Borromean windows of AABC and its parts, in exponential wells

Particles move in the three-dimensional continuum at zero total momentum, with H = Σkᵢpᵢ² + gΣxᵢⱼ v(rᵢⱼ), p = −i∇ and v(r) = −exp(−r). Here k = ħ²/2m is 1 for A, 1 for B and 1 for C, and x is 0 for AA, 1 for AB, 0.85 for AC and 0.8 for BC. Like particles are bosons. For AAB, AAC, ABC and AABC, numbered as written, bound the critical g above which H has negative spectrum. Which can be bound while none of their parts is?

Bounds are rounded outwards (lower ones down, upper ones up), which can only narrow a proved window. The table's ratios come from the printed bounds, and are also rounded outwards.

Counting nodes at zero energy shows that p² + gv first binds at g₀ ∈ [1.4457, 1.4458]. So a pair binds at g₀(kᵢ + kⱼ)/x, which is in [2.891, 2.892] for AB, [3.401, 3.402] for AC and [3.614, 3.615] for BC.
If the kinetic energy T is at least Σaᵢⱼpᵢⱼ², with each pᵢⱼ conjugate to rᵢⱼ, then H ≥ 0 for g ≤ g₀ min(a/x). The naive shares (kᵢ + kⱼ)/(number of bodies − 1) drop each pair's overall motion, and Hall and Post's (kᵢ + kⱼ)(mᵢ + mⱼ)/Σm do not. Better still, take a simplex with squared edges Dᵢⱼ, put (Dⱼₗ − Dᵢₗ)/2Dᵢⱼ of each spectator's pₗ into pᵢⱼ, match T whenever pᵢ = −pⱼ and the rest vanish, and tune D until a is nearly proportional to x. Shares and their equations are exact rationals, used unrounded, and decimals of a/x are rounded down. In the other direction, a trial state has negative energy above g = ⟨T⟩/⟨−Σxv⟩.

AAB. For AB, the naive a/x = 1 gives 1.445, and Hall and Post's 4/3 gives 1.927. Edges D₁₂ = 38 and D₁₃ = 26 give p₁₂ = (p₁ − p₂)/2 and p₁₃ = (p₁ − p₃)/2 − (3/13)p₂. Matching needs
a₁₂ + (361/338) a₁₃ = 2
(1/4) a₁₂ + (725/676) a₁₃ = 2
so T = (4/363) p₁₂² + (676/363) (p₁₃² + p₂₃²). Now a/x ≥ 1.862, and nothing binds up to 2.691. A Gaussian with ⟨r²⟩ ≈ (22.1, 15.1) has ⟨T⟩ ≤ 0.5574 and ⟨Σxv⟩ ≤ −0.1366, so its energy is negative from g = 4.081.

AAC. For AC, the naive a/x = 20/17 gives 1.700, and Hall and Post's 1.568 gives 2.266. Edges D₁₂ = 38 and D₁₃ = 26 give p₁₂ = (p₁ − p₂)/2 and p₁₃ = (p₁ − p₃)/2 − (3/13)p₂. Matching needs
a₁₂ + (361/338) a₁₃ = 2
(1/4) a₁₂ + (725/676) a₁₃ = 2
so T = (4/363) p₁₂² + (676/363) (p₁₃² + p₂₃²). Now a/x ≥ 2.190, and nothing binds up to 3.166. A Gaussian with ⟨r²⟩ ≈ (22.1, 15.1) has ⟨T⟩ ≤ 0.5574 and ⟨Σxv⟩ ≤ −0.1161, so its energy is negative from g = 4.802.

ABC. For AB, AC and BC, the naive a/x = (1, 20/17, 5/4) gives 1.445, and Hall and Post's (4/3, 1.568, 5/3) gives 1.927. Edges D₁₂ = 38, D₁₃ = 42 and D₂₃ = 43 give p₁₂ = (p₁ − p₂)/2 + (1/76)p₃, p₁₃ = (p₁ − p₃)/2 + (5/84)p₂ and p₂₃ = (p₂ − p₃)/2 + (2/43)p₁. Matching needs
a₁₂ + 0.1940 a₁₃ + 0.2057 a₂₃ ≈ 2
0.2370 a₁₂ + a₁₃ + 0.2987 a₂₃ ≈ 2
0.2633 a₁₂ + 0.3131 a₁₃ + a₂₃ ≈ 2
so T ≈ 1.504 p₁₂² + 1.285 p₁₃² + 1.202 p₂₃². Now a/x ≥ (1.503, 1.511, 1.502), and nothing binds up to 2.171. A Gaussian with ⟨r²⟩ ≈ (14.2, 15.5, 15.8) has ⟨T⟩ ≤ 0.5952 and ⟨Σxv⟩ ≤ −0.1808, so its energy is negative from g = 3.293.

AABC. For AB, AC and BC, the naive a/x = (2/3, 0.7843, 5/6) gives 0.963, and Hall and Post's (1, 20/17, 5/4) gives 1.445. Edges D₁₂ = 102, D₁₃ = 77, D₁₄ = 82 and D₃₄ = 71 give p₁₂ = (p₁ − p₂)/2, p₁₃ = (p₁ − p₃)/2 − (25/154)p₂ − (1/14)p₄, p₁₄ = (p₁ − p₄)/2 − (5/41)p₂ − (3/82)p₃ and p₃₄ = (p₃ − p₄)/2 + (5/142)(p₁ + p₂). Matching needs
a₁₂ + 0.8774 a₁₃ + 0.7736 a₁₄ ≈ 2
(1/4) a₁₂ + 1.1140 a₁₃ + 0.2952 a₁₄ + 0.2160 a₃₄ ≈ 2
(1/4) a₁₂ + 0.3348 a₁₃ + 1.1429 a₁₄ + 0.2865 a₃₄ ≈ 2
(18/49) a₁₃ + 0.4295 a₁₄ + a₃₄ ≈ 2
so T ≈ 0.006062 p₁₂² + 1.298 (p₁₃² + p₂₃²) + 1.106 (p₁₄² + p₂₄²) + 1.048 p₃₄². Now a/x ≥ (1.297, 1.300, 1.310), and nothing binds up to 1.875. A Gaussian with ⟨r²⟩ ≈ (19.7, 15.0, 15.9, 13.9) has ⟨T⟩ ≤ 0.8742 and ⟨Σxv⟩ ≤ −0.3070, so its energy is negative from g = 2.848.

Sums of correlated Gaussians (their number and time in brackets) give upper bounds. The last column is the critical g relative to the g at which one of the cluster's pairs first binds, so it is at most 1.
cluster | critical g ≥ | ≤, small basis | ≤, large basis | ratio
AAB | 2.691 | 2.911 (8, 0.2 s) | 2.872 (32, 1.5 s) | [0.930, 0.994]
AAC | 3.166 | 3.425 (8, 0.2 s) | 3.379 (32, 1.5 s) | [0.930, 0.994]
ABC | 2.171 | 2.655 (8, 0.2 s) | 2.604 (32, 1 s) | [0.750, 0.901]
AABC | 1.875 | 2.370 (10, 0.4 s) | 2.347 (48, 8.4 s) | [0.648, 0.812]
AAB is bound with no bound part for 2.872 < g ≤ 2.891. AAC is bound with no bound part for 3.379 < g ≤ 3.401. ABC is bound with no bound part for 2.604 < g ≤ 2.891. AABC has negative spectrum before any pair does, but ABC is only excluded up to 2.171, so which of them binds first is undecided.